A spin-3 Bose gas with collision energies 0, 2, 2, 3: bounds for all particle numbers

N bosons of spin f = 3 share one spatial mode, so each has 7 states. With n_F the number of pairs of total spin F = 0, 2, 4, 6,
H = 2 n₂ + 2 n₄ + 3 n₆.
Bound the ground-state energy E_N for every N, and the energy per pair e = lim 2E_N/N².

Bounds are rounded outwards (lower ones down, upper ones up).

The energy per pair is linear in the fractions x_F of pairs with each F, and any condensate bounds it from above. In one Zeeman state the x_F are squared Clebsch–Gordan coefficients, and the energies are about 3 for |3⟩, 2.545 for |2⟩, 2.455 for |1⟩ and 2.147 for |0⟩. The lowest has x = (1/7, 4/21, 18/77, 100/231). Among all superpositions of two Zeeman states, the following have the two lowest interior minima. The state √p |2⟩ + √(1 − p) |−2⟩ has (28/11) p² + (28/11) (1 − p)² + (232/77) p(1 − p), which is 156/77 ≤ 2.026 at p = 1/2. The state √p |1⟩ + √(1 − p) |−1⟩ has (27/11) p² + (27/11) (1 − p)² + (295/77) p(1 − p), which is 673/308 ≤ 2.186 at p = 1/2. A search over all 7 amplitudes finds nothing below the best of these, so e ≤ 2.026, with x ≈ (0.143, 0, 0.545, 0.312).

For k = 1, …, 6, the rank-k multipole's square, N + 2 Σ R_k(F) n_F with the 6j symbol R_k(F) = 7{3 3 F; 3 3 k}, isn't negative. So G_k = Σ R_k(F) x_F ≥ −1/(N − 1), which tends to 0. Minimizing over the x_F under such conditions bounds e from below. Start from e ≥ 0 at x₀ = 1, and each time impose the violated one that gains most.
1. G₁ = (−12 x₀ − 9 x₂ − 2 x₄ + 9 x₆)/12 is −1 there. Imposing G₁ ≥ 0 gives e ≥ 1.714, at x₀ = 3/7 and x₆ = 4/7. In its place, G₃ (which was −1.0) would give 1.714 and G₅ (which was −1.0) would give 1.411.
2. G₃ = (−6 x₀ + x₂ + x₄ + x₆)/6 is −1/3 there. Imposing G₃ ≥ 0 gives e ≥ 2.025, at x₀ = 1/7, x₄ = 6/11 and x₆ = 24/77. In its place, G₅ (which was −0.42) would give 2.025.
All 6 now hold. As Σ x_F = 1,
2 x₂ + 2 x₄ + 3 x₆ = 156/77 + (12/11) G₁ + (72/77) G₃ + (7/11) x₂,
so for every N, (156/77) N(N − 1) − (156/77) N ≤ 2E_N ≤ (156/77) N(N − 1).

The two sides meet: e = 156/77, against a mean of 67/28 over all pair states. So the condensate √(1/2) |2⟩ + √(1/2) |−2⟩ is a global minimum, and any other also has G₁ = G₃ = x₂ = 0. Unrounded, the best condensate has G₁ = 0, G₂ = 0, G₃ = 0, G₄ ≈ 0.42, G₅ = 0, G₆ ≈ 0.17.

At finite N, the bounds on E_N are:
N | ≥ (same certificate) | ≥ (linear program at this N) | ≤ (diagonalization) | ≤ (condensate)
8 | 48.6 | 48.6 | 49.7 | 56.8
9 | 63.8 | 63.8 | 66.0 | 73.0
12 | 121.5 | 121.5 | 123.5 | 133.8
16 | 226.9 | 226.9 | 229.6 | 243.2
24 | 534.8 | 534.8 | 539.2 | 559.2